Symmetry sectors of the t–J model on a bow tie

The bonds ⟨ij⟩ are 1–2, 1–3, 2–3, 3–4, 3–5, 4–5. N electrons, at most one to a site, hop with amplitude −t and interact by Σ J(Sᵢ·Sⱼ − nᵢnⱼ/4). Enclose the lowest eigenvalue E₀, and find its symmetry, for
  (a) N = 2; t = −1; J = 4
  (b) N = 2; t = −2 on 1–2, 4–5 and 2 elsewhere; J = 1 on 1–2, 4–5 and 6 elsewhere
  (c) N = 2; t = 1; J = 2

Bounds are rounded outwards (lower ones down, upper ones up), and the distance from E₀ to the levels of any other sector is rounded down.

(a) Label an empty site 0, and order the creation operators by site, ↑ before ↓. A symmetry relabels them, and reordering gives a sign. Take Sᶻ = 0, which every multiplet has. Split the 20 states by their signs under the site swap (1 2)(4 5), the site swap (1 4)(2 5) and ↑ ↔ ↓. In a sector, the amplitudes of a few configurations fix the rest, and each row below gives Hψ at one of them.

Sector (+ + +), on ↑0↓00: one level, 1.

Sector (+ + −), on ↑↓000, ↑0↓00, ↑00↓0, ↑000↓: [[−4, 2, 0, 0], [1, −3, 1, 1], [0, 2, 0, 2], [0, 2, 2, 0]]. Its characteristic polynomial is x⁴ + 7x³ + 2x² − 52x − 72 = (x + 2)(x³ + 5x² − 8x − 36). At x = −5.21 − u, x³ + 5x² − 8x − 36 is −(u³ + 10.63u² + 21.3323u + 0.0202…), which has no zero for u ≥ 0, and at x = −5.2 it has the other sign, 0.192. The factor x + 2 vanishes at −2. So the lowest root lies between −5.21 and −5.2.

Sector (+ − +), on ↑0↓00, ↑00↓0, ↑000↓: [[1, 1, 1], [2, 0, 2], [2, 2, 0]]. Each diagonal entry, less the sizes of the rest of its row, gives the start of a Gershgorin disc: −1, −4, −4. So no level is below −4.

Sector (+ − −), on ↑↓000, ↑0↓00: [[−4, 2], [1, −3]]. Its polynomial is x² + 7x + 10 = (x + 2)(x + 5). The lowest root is −5.

Sector (− + +), on ↑↓000, ↑0↓00, ↑000↓: [[0, 2, 0], [1, −1, 1], [0, 2, 0]]. Gershgorin's discs start at −2, −3, −2. So no level is below −3.

Sector (− + −), on ↑0↓00, ↑00↓0: [[−5, 1], [2, 0]]. Its polynomial is x² + 5x − 2. The lowest root is −5/2 − √33/2 ≈ −5.3723.

Sector (− − +), on ↑↓000, ↑0↓00, ↑00↓0: [[0, 2, 0], [1, −1, 1], [0, 2, 0]]. Gershgorin's discs start at −2, −3, −2. So no level is below −3.

Sector (− − −), on ↑0↓00, ↑000↓: [[−5, 1], [2, 0]]. Its polynomial is that of (− + −).

So E₀ = −5/2 − √33/2 ≈ −5.3723, in sectors (− + −) and (− − −). Every level of the other sectors is at least 0.16 higher. A bound from the fully symmetric sector alone would have been false.

(b) Split the 20 states by their signs under the site swap (1 2)(4 5), the site swap (1 4)(2 5) and ↑ ↔ ↓.

Sector (+ + +), on ↑0↓00: one level, 2.

Sector (+ + −), on ↑↓000, ↑0↓00, ↑00↓0, ↑000↓: [[−1, −4, 0, 0], [−2, −4, −2, −2], [0, −4, 0, 4], [0, −4, 4, 0]]. Its polynomial is x⁴ + 5x³ − 36x² − 160x = x(x + 4)(x² + x − 40). The lowest root is −1/2 − √161/2 ≈ −6.8443.

Sector (+ − +), on ↑0↓00, ↑00↓0, ↑000↓: [[2, −2, −2], [−4, 0, 4], [−4, 4, 0]]. Gershgorin's discs start at −2, −8, −8. So no level is below −8.

Sector (+ − −), on ↑↓000, ↑0↓00: [[−1, −4], [−2, −4]]. Gershgorin's discs start at −5, −6. So no level is below −6.

Sector (− + +), on ↑↓000, ↑0↓00, ↑000↓: [[0, −4, 0], [−2, −2, −2], [0, −4, 0]]. Gershgorin's discs start at −4, −6, −4. So no level is below −6.

Sector (− + −), on ↑0↓00, ↑00↓0: [[−8, −2], [−4, 0]]. Its polynomial is x² + 8x − 8. The lowest root is −4 − 2√6 ≈ −8.8990.

Sector (− − +), on ↑↓000, ↑0↓00, ↑00↓0: [[0, −4, 0], [−2, −2, −2], [0, −4, 0]]. Gershgorin's discs start at −4, −6, −4. So no level is below −6.

Sector (− − −), on ↑0↓00, ↑000↓: [[−8, −2], [−4, 0]]. Its polynomial is that of (− + −).

So E₀ = −4 − 2√6 ≈ −8.8990, in sectors (− + −) and (− − −). Every level of the other sectors is at least 0.89 higher. A bound from the fully symmetric sector alone would have been false.

(c) Split the 20 states by their signs under the site swap (1 2)(4 5), the site swap (1 4)(2 5) and ↑ ↔ ↓.

Sector (+ + +), on ↑0↓00: one level, −1.

Sector (+ + −), on ↑↓000, ↑0↓00, ↑00↓0, ↑000↓: [[−2, −2, 0, 0], [−1, −3, −1, −1], [0, −2, 0, −2], [0, −2, −2, 0]]. Its polynomial is x⁴ + 5x³ − 4x² − 20x = x(x − 2)(x + 2)(x + 5). The lowest root is −5.

Sector (+ − +), on ↑0↓00, ↑00↓0, ↑000↓: [[−1, −1, −1], [−2, 0, −2], [−2, −2, 0]]. Gershgorin's discs start at −3, −4, −4. So no level is below −4.

Sector (+ − −), on ↑↓000, ↑0↓00: [[−2, −2], [−1, −3]]. Gershgorin's discs start at −4, −4. So no level is below −4.

Sector (− + +), on ↑↓000, ↑0↓00, ↑000↓: [[0, −2, 0], [−1, 1, −1], [0, −2, 0]]. Gershgorin's discs start at −2, −1, −2. So no level is below −2.

Sector (− + −), on ↑0↓00, ↑00↓0: [[−1, −1], [−2, 0]]. Gershgorin's discs start at −2, −2. So no level is below −2.

Sector (− − +), on ↑↓000, ↑0↓00, ↑00↓0: [[0, −2, 0], [−1, 1, −1], [0, −2, 0]]. Gershgorin's discs start at −2, −1, −2. So no level is below −2.

Sector (− − −), on ↑0↓00, ↑000↓: [[−1, −1], [−2, 0]]. Gershgorin's discs start at −2, −2. So no level is below −2.

So E₀ = −5, in sector (+ + −). Every level of the other sectors is at least 1.00 higher. Under ↑ ↔ ↓, total spin S has the sign (−1)^(N/2 − S), and only S = 0 and 1 occur. The spin is 0.